Local energies of the spin-½ XXZ chain with a field along x

Each site n ∈ ℤ has a spin Sₙ of length ½ (ħ = 1), and

H = Σₙ [SˣₙSˣₙ₊₁ + SʸₙSʸₙ₊₁ + 3 SᶻₙSᶻₙ₊₁ − Sˣₙ].

Bound the ground-state energy per site, e, by Barta's inequality with Jastrow functions.

Bounds are rounded outwards (lower ones down, upper ones up), but a fraction's decimal after ≈ is rounded to the nearest. Gaps come from the printed bounds.

No pattern of turns by π about z, repeating every one or two sites, makes all off-diagonal elements negative. So replace each by minus its size, which gives an energy e′ ≤ e. The gaps below include e − e′. The ground state is then nonnegative, so for any ψ > 0, e′ is an average of the local energy Hψ/ψ per site over configurations, and at least its minimum.

For ψ = 1 the local energy is 0.25 on the repeated pattern ↑, −1.75 on ↑↓, −13/12 on ↑↑↓ and −0.75 on ↑↑↑↓, and a search of all patterns finds nothing lower than −1.75.

For ψ = Πₙ u^(2 SᶻₙSᶻₙ₊₁), lowering Sᶻₙ and raising Sᶻₙ₊₁ multiplies ψ by u^(−2Sᶻₙ₋₁ + 2Sᶻₙ₊₂); lowering Sᶻₙ, by u^(−2Sᶻₙ₋₁ − 2Sᶻₙ₊₁) (with the values before the move).

pattern | local energy | at u = 5/8
↑ | 0.75 − 0.5u⁻² | −0.5300
↑↓ | −0.75 − u² | −1.1406
↑↑↓ | −11/12 − (1/6)u² | −0.9818
↑↑↑↓ | −0.5 − 0.125(u⁻² + u²) | −0.8688
↑↑↓↓ | −0.5 − 0.25u⁻² | −1.1400

Each piece of the local energy depends on at most four consecutive spins, so a configuration is a path through overlapping words, and the lowest is a cycle. The table shows a few, including the lowest from a search of them all, the pattern ↑↓, so e ≥ −73/64 ≈ −1.1406. In units of 1/3200, the pieces that depend on a word's last spin and on none later add up to −1696 on ↑↑↑↑, −4000 on ↑↑↑↓, −4625 on ↑↑↓↑, −3296 on ↑↑↓↓, −800 on ↑↓↑↑, −3650 on ↑↓↑↓, −4000 on ↑↓↓↑, −1696 on ↑↓↓↓, −1696 on ↓↑↑↑, −4000 on ↓↑↑↓, −3650 on ↓↑↓↑, −800 on ↓↑↓↓, −3296 on ↓↓↑↑, −4625 on ↓↓↑↓, −4000 on ↓↓↓↑, −1696 on ↓↓↓↓. With V equal to −1325 on ↑↑↑, −975 on ↑↑↓, 0 on ↑↓↑, −1325 on ↑↓↓, −1325 on ↓↑↑, 0 on ↓↑↓, −975 on ↓↓↑, −1325 on ↓↓↓, adding V(word without its first spin) − V(word without its last) brings each to −3650 or more.

For ψ = Πₙ u^(2 SᶻₙSᶻₙ₊₁) v^(2 SᶻₙSᶻₙ₊₂) w^(2 SᶻₙSᶻₙ₊₃), lowering Sᶻₙ and raising Sᶻₙ₊₁ multiplies ψ by u^(−2Sᶻₙ₋₁ + 2Sᶻₙ₊₂) v^(−2Sᶻₙ₋₂ + 2Sᶻₙ₋₁ − 2Sᶻₙ₊₂ + 2Sᶻₙ₊₃) w^(−2Sᶻₙ₋₃ + 2Sᶻₙ₋₂ − 2Sᶻₙ₊₃ + 2Sᶻₙ₊₄); lowering Sᶻₙ, by u^(−2Sᶻₙ₋₁ − 2Sᶻₙ₊₁) v^(−2Sᶻₙ₋₂ − 2Sᶻₙ₊₂) w^(−2Sᶻₙ₋₃ − 2Sᶻₙ₊₃).

pattern | local energy | at u = 11/19, v = 21/22, w = 21/22
↑ | 0.75 − 0.5u⁻²v⁻²w⁻² | −1.0468
↑↓ | −0.75 − 0.5(u²v⁻⁴w⁴ + u²v⁻²w²) | −1.0852
↑↑↓ | −0.25 − (1/3)(w⁻² + v²w⁻⁴) − (1/6)u²v²w⁻² | −1.0375
↑↑↑↓ | −0.125(u⁻²v²w⁻² + u²v²w²) − 0.25(v⁻² + w²) | −0.9099
↑↑↓↓ | −0.25u⁻²v⁴ − 0.5v² | −1.0748

With words of eight spins, the search finds no cycle below the pattern ↑↓, so e ≥ −1567/1444 ≈ −1.0852.

A matrix-product state of bond dimension 32 gives e ≤ −0.8778. Each row below optimizes one factor for every product of z components of its type and of even degree. The factors printed above were simplified, so a row of the same type can do better. A gap is the distance to −0.8778 as a fraction of |e| ≈ 0.8778.

products | factors | e ≥ | gap | some lowest patterns | time
pairs, distance ≤ 1 | 1 | −1.1404 | 30% | ↑↓, ↑↑↓↓ | 0.01 s
pairs, distance ≤ 2 | 2 | −1.111 | 27% | ↑↓, ↑↑↓↓, ↑↑↑↓↓↓ | 0.02 s
pairs, distance ≤ 3 | 3 | −1.082 | 23% | ↑, ↑↓, ↑↑↓↓ | 0.02 s
pairs, distance ≤ 4 | 4 | −1.075 | 22% | ↑, ↑↓, ↑↑↓↓ | 0.02 s
pairs, distance ≤ 5 | 5 | −1.072 | 22% | ↑, ↑↓, ↑↑↑↑↓↓ | 0.06 s
pairs, distance ≤ 6 | 6 | −1.071 | 22% | ↑, ↑↓, ↑↑↑↑↓↓↓↓ | 0.2 s
degree ≤ 4, distance ≤ 5 | 15 | −1.042 | 19% | ↑↓, ↑↓↓, ↑↓↓↓ | 0.2 s
degree ≤ 4, distance ≤ 6 | 26 | −1.040 | 18% | ↑↓, ↑↓↓, ↑↑↓↓ | 1 s

So local energies and that state give −1.040 ≤ e ≤ −0.8778. The lower bound comes from the optimized factors of the row “degree ≤ 4, distance ≤ 6”, by a separate certificate that is not printed. For comparison, locally translation-invariant density matrices on six spins give e ≥ −0.8872 (0.2 s), a gap of 0.0094, which is 17 times narrower than the 0.1622 of local energies. Altogether, with those density matrices, −0.8872 ≤ e ≤ −0.8778.